The spectral gap from a supersymmetric partner

(a) On the line let W = 3x³/2 − (3/2)x|x| + x/4 and H₋ = −d²/dx² + W² − W′. Bound the gap Δ above its ground state.
(b) As in (a), with W = 3x³/2 − (3/2)x|x| + 2x.
(c) As in (a), with W = 3x³/2 − (3/2)x|x| + 3x.

Bounds are rounded outwards (lower ones down, upper ones up). Percentages come from the rounded numbers as printed.

(a) With Q = d/dx + W, H₋ = Q†Q annihilates the normalizable exp(−∫W). QQ† has the same spectrum without that zero, so Δ is the lowest level of H = QQ† = −d²/dx² + V, with V = W² + W′. V and its ground state are even, so only x > 0 is written. For x > 0, V = 9x⁶/4 − 9x⁵/2 + 3x⁴ − 3x³/4 + 73x²/16 − 3x + 1/4.

The Bakry–Émery bound Δ ≥ inf 2W′ says nothing, as 2W′ = 9x² − 6x + 1/2 gets down to about −0.50.

For real w(x), integrating ‖ψ′ + wψ‖² by parts gives H = A†A + U, with A = d/dx + w and U = V + w′ − w² (w(0) = 0 leaves no boundary term). As A†A ≥ 0, Δ ≥ inf U, and a number lies under U if the difference can be written with no negative term.

With w = ax, U = 9x⁶/4 − 9x⁵/2 + 3x⁴ − 3x³/4 + (73/16 − a²)x² − 3x + a + 1/4, and inf U is largest near a = 1.41. For w = 3x/2,
  w′ = 3/2 and w² = 9x²/4
  U = 9x⁶/4 − 9x⁵/2 + 3x⁴ − 3x³/4 + 37x²/16 − 3x + 7/4
  U − 3/4 = (9/4)(x − 2/3)² + (9/4)x²(x² − x + 1/6)² ≥ 0
so Δ ≥ 3/4 = 0.75.

No orthogonality is needed for an upper bound on the partner. The state ψ = e^(−a²x²/2) has ⟨xⁿ⁺²⟩/⟨xⁿ⟩ = (n + 1)/(2a²) and ⟨x⟩ = 1/(√π·a), and kinetic energy a²/2. So ⟨H⟩ = a²/2 + 135/(32a⁶) − 9/(√π·a⁵) + 9/(4a⁴) − 3/(4√π·a³) + 73/(32a²) − 3/(√π·a) + 1/4, which has a minimum near a = 1.36, and a = 4/3 gives Δ ≤ 8/9 + 98415/131072 − 2187/(1024√π) + 729/1024 − 81/(256√π) + 657/512 − 9/(4√π) + 1/4 < 1.232.

So 0.750 ≤ Δ ≤ 1.232, a gap of 41% of Δ itself. Numerically (uncertified) Δ ≈ 1.1851. On the same scale the lower bound misses it by 37%, and the upper by 4.0%.

(b) For x > 0, V = 9x⁶/4 − 9x⁵/2 + 33x⁴/4 − 6x³ + 17x²/2 − 3x + 2.

As H = H₋ + 2W′ and
  2W′ − 3 = 9x² − 6x + 1 = 9(x − 1/3)² ≥ 0
the Bakry–Émery bound is Δ ≥ 3.

With w = ax, U = 9x⁶/4 − 9x⁵/2 + 33x⁴/4 − 6x³ + (17/2 − a²)x² − 3x + a + 2, and inf U is largest near a = 2.03. For w = 2x,
  w′ = 2 and w² = 4x²
  U = 9x⁶/4 − 9x⁵/2 + 33x⁴/4 − 6x³ + 9x²/2 − 3x + 4
  U − 13/4 = (9/4)x⁴(x − 1)² + (x − 1/2)²(6x² + 3) ≥ 0
so Δ ≥ 13/4 = 3.25.

With w = bx² + ax, U = 9x⁶/4 − 9x⁵/2 + (33/4 − b²)x⁴ − (2ab + 6)x³ + (17/2 − a²)x² + (2b − 3)x + a + 2, and inf U is largest near a = 1.77 and b = 0.907. For w = 22x²/25 + 89x/50,
  w′ = 44x/25 + 89/50 and w² = 484x⁴/625 + 1958x³/625 + 7921x²/2500
  U = 9x⁶/4 − 9x⁵/2 + 18689x⁴/2500 − 5708x³/625 + 13329x²/2500 − 31x/25 + 189/50
  U − 1473/400 = (x − 1/5)²[(9/4)x²(x − 4/5)² + (2809/624)(x − 39/53)² + 1559x²/390000] + 361x³/25000 + 1569x²/250000 ≥ 0
so Δ ≥ 1473/400 > 3.682.

The state ψ = e^(−a²x²/2) has ⟨xⁿ⁺²⟩/⟨xⁿ⟩ = (n + 1)/(2a²) and ⟨x⟩ = 1/(√π·a), and kinetic energy a²/2. So ⟨H⟩ = a²/2 + 135/(32a⁶) − 9/(√π·a⁵) + 99/(16a⁴) − 6/(√π·a³) + 17/(4a²) − 3/(√π·a) + 2, which has a minimum near a = 1.61, and a = 5/3 gives Δ ≤ 25/18 + 19683/100000 − 2187/(3125√π) + 8019/10000 − 162/(125√π) + 153/100 − 9/(5√π) + 2 < 3.777.

So 3.682 ≤ Δ ≤ 3.777, a gap of 2.5% of Δ itself. Numerically (uncertified) Δ ≈ 3.7369. On the same scale the lower bounds 3.000, 3.250 and 3.682 miss it by 20%, 13% and 1.5%, and the upper by 1.1%.

(c) For x > 0, V = 9x⁶/4 − 9x⁵/2 + 45x⁴/4 − 9x³ + 27x²/2 − 3x + 3.

As H = H₋ + 2W′ and
  2W′ − 5 = 9x² − 6x + 1 = 9(x − 1/3)² ≥ 0
the Bakry–Émery bound is Δ ≥ 5.

With w = ax, U = 9x⁶/4 − 9x⁵/2 + 45x⁴/4 − 9x³ + (27/2 − a²)x² − 3x + a + 3, and inf U is largest near a = 2.77. For w = 8x/3,
  w′ = 8/3 and w² = 64x²/9
  U = 9x⁶/4 − 9x⁵/2 + 45x⁴/4 − 9x³ + 115x²/18 − 3x + 17/3
  U − 129/25 = (x − 1/3)²[(9/4)x²(x − 2/3)² + 8(x − 1/6)² + 47/486] + (800/243)(x − 227/600)² ≥ 0
so Δ ≥ 129/25 = 5.16.

The state ψ = e^(−a²x²/2) has ⟨xⁿ⁺²⟩/⟨xⁿ⟩ = (n + 1)/(2a²) and ⟨x⟩ = 1/(√π·a), and kinetic energy a²/2. So ⟨H⟩ = a²/2 + 135/(32a⁶) − 9/(√π·a⁵) + 135/(16a⁴) − 9/(√π·a³) + 27/(4a²) − 3/(√π·a) + 3, which has a minimum near a = 1.80, and a = 9/5 gives Δ ≤ 81/50 + 78125/629856 − 3125/(6561√π) + 3125/3888 − 125/(81√π) + 25/12 − 5/(3√π) + 3 < 5.552.

So 5.160 ≤ Δ ≤ 5.552, a gap of 7.1% of Δ itself. Numerically (uncertified) Δ ≈ 5.5349. On the same scale the lower bounds 5.000 and 5.160 miss it by 9.7% and 6.8%, and the upper by 0.31%.